Stability against breakup of an exciton on a neutral donor with hole mass 8 and electron mass 1

Four point charges move in continuous three-dimensional space, with H = Σ pᵢ²/2mᵢ + Σᵢ<ⱼ qᵢqⱼ/rᵢⱼ and ħ = 1. Particles 1 to 4 have charges +1, +1, −1, −1 and masses ∞, 8, 1, 1. E is the bottom of the spectrum, with identical particles symmetric in space. Labels such as 13 name groups of particles. Is there a bound state, and by how much?

All bounds are rounded outwards (lower ones down, upper ones up), with T and the required −V rounded up. Percentages come from the printed numbers and, except the first trial function's, are rounded down.

By the HVZ theorem the continuum starts at the lowest breakup into two fragments. A trial energy proves binding only against lower bounds on those. A fragment with no attraction counts as 0, and a pair with attraction −g/r and ν = 1/mᵢ + 1/mⱼ has −g²/(2ν). Triples are bounded below by a verified local energy (Barta) or by their pairs. Upper bounds come from Gaussians or from their own breakups. Rounded outwards:
13, 14: g = 1, ν = 1, energy −0.5
23, 24: g = 1, ν = 1.125, energy [−0.44445, −0.44444]
123, 124: [−0.53430, −0.53273], at least 6.5% below its pair 13
134: [−0.53050, −0.52774], at least 5.5% below its pair 13
234: [−0.46899, −0.46648], at least 4.9% below its pair 23

The breakups, up to symmetry, are:
fragments | their charges | energy
13 + 24 | 0, 0 | [−0.94445, −0.94444]
123 + 4 | +1, −1 | [−0.53430, −0.53273]
134 + 2 | −1, +1 | [−0.53050, −0.52774]
234 + 1 | −1, +1 | [−0.46899, −0.46648]
12 + 34 | +2, −2 | 0
The lowest is 13 + 24.

A first trial function is exp(−Σ aᵢⱼrᵢⱼ²), with a₁₃ = a₁₄ = 0.12, a₂₃ = a₂₄ = 0.093 and the rest zero. Its kinetic energy is (3/2)Σaν ≈ (3/2)(2 × 0.12 × 1 + 2 × 0.093 × 1.125) ≈ 0.674. Each ⟨1/r⟩ is √(8/(πΩ)), where Ω is the pair's resistance in a network of conductances aᵢⱼ: Ω₁₂ = 9.543, Ω₁₃ = Ω₁₄ = 6.514, Ω₂₃ = Ω₂₄ = 7.724, Ω₃₄ = 9.390. The potential energy is 0.5166 − 2 × 0.6252 − 2 × 0.5742 + 0.5208 ≈ −1.361. The total, about −0.687, is 27% short of −0.94445.

Sums of such Gaussians, symmetrized and with every aᵢⱼ locally optimized as a random search adds terms, under a growing cap on their widths, give in ball arithmetic the upper bounds U. Margins are relative, and rounded down.
Gaussians | U | margin below −0.94445 | seconds
1 | −0.819 | −13.3% | 0.03
3 | −0.945 | 0.0582% | 0.08
8 | −1.012 | 7.15% | 0.3
20 | −1.02990 | 9.04% | 1.0
60 | −1.03311 | 9.38% | 2.7
200 | −1.03334 | 9.41% | 12

U first passes −0.94445 with three Gaussians. The system is bound, by at least 0.0888. A separate comparison with the clamped-nuclei curve of H₂ gives E ≥ −1.0824, so the binding energy is at most 0.138.

In the last trial state (⟨1/r⟩ is rounded so as to raise the energy, and ⟨r⟩ is uncertified):
pairs | qᵢqⱼ | ⟨1/r⟩ | ⟨r⟩ | ⟨r⟩ of the pair alone
12 | +1 | 0.55877 | 2.02 | –
13, 14 | −1 | 0.81632 | 1.83 | 1.50
23, 24 | −1 | 0.74229 | 1.97 | 1.69
34 | +1 | 0.49179 | 2.61 | –
Its potential energy is thus V ≤ −2.0666, and its kinetic energy is found to be T ≤ 0.63422/m₂ + 0.47704/m₃ + 0.47704/m₄. For other masses the same state, best dilated, gives E ≤ −V²/(4T). That proves binding if it's below each breakup whose fragments don't have opposite charges, since a 1/r tail binds any that do. For example:
change | T | E ≤ | those breakups ≥ | verdict
m₂ × 0.5 | 1.1127 | −0.9595 | −0.9000 (13 + 24) | bound
m₂ × 0.9 | 1.0422 | −1.0244 | −0.9391 (13 + 24) | bound
m₂ × 1.1 | 1.0262 | −1.0404 | −0.9490 (13 + 24) | bound
m₂ × 2 | 0.99372 | −1.0744 | −0.9706 (13 + 24) | bound
m₃ × 0.5 | 1.5104 | −0.7069 | −0.7353 (14 + 23) | undecided
m₃ × 0.9 | 1.0864 | −0.9827 | −0.9045 (14 + 23) | bound
m₃ × 1.1 | 0.99000 | −1.0784 | −0.9945 (13 + 24) | bound
m₃ × 2 | 0.79484 | −1.3433 | −1.4445 (13 + 24) | undecided
m₃ and m₄ × 0.5 | 1.9875 | −0.5372 | −0.4853 (13 + 24) | bound
m₃ and m₄ × 0.9 | 1.1394 | −0.9370 | −0.8545 (13 + 24) | bound
m₃ and m₄ × 1.1 | 0.94663 | −1.1279 | −1.0336 (13 + 24) | bound
m₃ and m₄ × 2 | 0.55632 | −1.9192 | −1.8000 (13 + 24) | bound
At the original masses it's enough that −V ≥ 1.9759 > √(4 × 1.0334 × 0.94445). The repulsions add up to at most 1.051 and can only raise thresholds, so they could all be 8.6% stronger.

Suppose that only one level of the trial state's symmetry lay below ρ = −0.94445, which isn't proved. With the state's variance of 0.0200 and ρ − U ≥ 0.0888, Temple's inequality would give E ≥ −1.0333475 − 0.0200/0.0888 ≥ −1.259, no better than −1.0824. A further calculation, which weights the residual by the inverse kinetic energy (Lehmann and Goerisch), would give −1.033542. Without the hypothesis, this shows only that some level lies between that value and ρ.